Hydrogen in a hard sphere with a rhombic field

In atomic units and without spin, H = ½p² − 1/r + (x² − y²) in the continuum ball r < 2, with ψ = 0 at its wall. Enclose E, the lowest level with L_z ≡ 1 mod 2, even parity in y and even parity in z. Levels are counted within that sector.

Bounds are rounded outwards (lower ones and floors down, upper ones up). Gaps come from the printed numbers.

Split off U = (x² − y²), which is at least −4 in the ball. The rest separates, and local energies bound its first levels:
level | orbital (m) | at least | with U = −4
1 | 2p (1) | 1.576 | −2.424
2 | 4f (1) | 5.342 | 1.342
3 | 4f (3) | 5.342 | 1.342
4 | 3p (1) | 6.269 | 2.269
5 | 6h (1) | 10.245 | 6.245

Try f = r(2 − r)Y(1, 1), where Y(ℓ, m) are normalized spherical harmonics with Condon–Shortley signs, taken real and going as cos mφ.
  (x² − y²)Y(1, 1) = r²[(2/5)Y(1, 1) + (√210/35)Y(3, 3) − (√14/35)Y(3, 1)], and ⟨r²⟩ = 5/3.
With ⟨½p²⟩ = 21/8 and ⟨1/r⟩ = 7/8, E ≤ 2.625 − 0.875 + 2/3 ≤ 2.417, and the variance is 3.573. Temple's bound E ≥ ⟨H⟩ − variance/(ρ − ⟨H⟩) needs a floor ρ under level 2 but above ⟨H⟩, and 1.342 is too low.

To raise it, replace U by sU − 4(1 − s), so that every level rises with s. A floor ρ for one level then stays valid at larger s. There, each negative root of (H − ρ)v = μ(H − ρ)²v in a basis gives a floor ρ + 1/μ for one of the levels below (Lehmann). With 168 polynomials, and each s chosen beforehand from their Ritz values:
s | floor used | new floors, from level 1 | seconds, given the matrices
0.8 | 6.245 for level 5 | 1.136, 4.295, 4.976, 6.023 | 0.01
1 | 6.023 for level 4 | 1.997, 5.008, 5.857 | 0.009
With ρ = 5.008 as the floor for level 2, the single function f gives E ≥ 2.4167 − 3.573/2.591 ≥ 1.0. Four orthogonal functions, each normalized, do better:
function | row of H | row of H² | coefficient
r(2 − r)Y(1, 1) | 2.4167, 1.2781, 0.7628, 0 | 9.4136, 20.2017, 7.5996, 3.7060 | 50
r(2 − r)(r − 5/4)Y(1, 1) | 1.2781, 7.6827, 0.5908, 0.5677 | 20.2017, 97.3727, 11.8943, 18.5956 | −10
r³(2 − r)Y(3, 3) | 0.7628, 0.5908, 6.1875, 2.9924 | 7.5996, 11.8943, 64.7104, 128.7964 | −8
r³(2 − r)(r − 3/2)Y(3, 3) | 0, 0.5677, 2.9924, 15.9792 | 3.7060, 18.5956, 128.7964, 515.2433 | 2
That mixture has ⟨H⟩ ≈ 5357.66/2668 ≈ 2.0081, ⟨H²⟩ ≈ 10971.308/2668 ≈ 4.1122 and variance 0.0797, so 1.981 ≤ E ≤ 2.009.

Lehmann's lower bound is Temple's for the best mixture. Here it and Ritz's upper bound use polynomials in r, x, y and z that vanish at the wall, and Δ ≈ 3.01 is the distance to level 2.
degree | functions | Lehmann from 5.008 | Ritz | gap/Δ | seconds, given the matrices
2 | 1 | 1.0 | 2.5 | 0.50 | 0.003
3 | 2 | 1.95 | 2.13 | 0.060 | 0.003
4 | 5 | 1.964 | 2.029 | 0.022 | 0.003
5 | 8 | 1.9951 | 2.0009 | 0.0019 | 0.003
6 | 14 | 1.9962 | 1.9981 | 6.3e-4 | 0.003
8 | 30 | 1.997031 | 1.997060 | 9.6e-6 | 0.003
10 | 55 | 1.99704559 | 1.99704652 | 3.1e-7 | 0.005
The first floor, 1.342, is below E itself.

The best function has ⟨x² − y²⟩ ≈ 0.273 (f has 0.667), and its largest weights are 0.9631 on Y(1, 1), 0.0357 on Y(3, 3), 6.5e-4 on Y(3, 1), 4.6e-4 on Y(5, 5) and 4.1e-6 on Y(5, 1) (uncertified).

Scaling the applied field:
factor | steps in s | level 2's floor before | after | lower | upper
0.1 | 1 | 4.942 | 5.323 | 1.63085 | 1.63086
0.3 | 1 | 4.142 | 5.273 | 1.73221 | 1.73222
0.7 | 1 | 2.542 | 5.135 | 1.90117 | 1.90118
1 | 2 | 1.342 | 5.008 | 1.99704 | 1.99705
1.3 | 4 | 0.142 | 4.869 | 2.06420 | 2.06421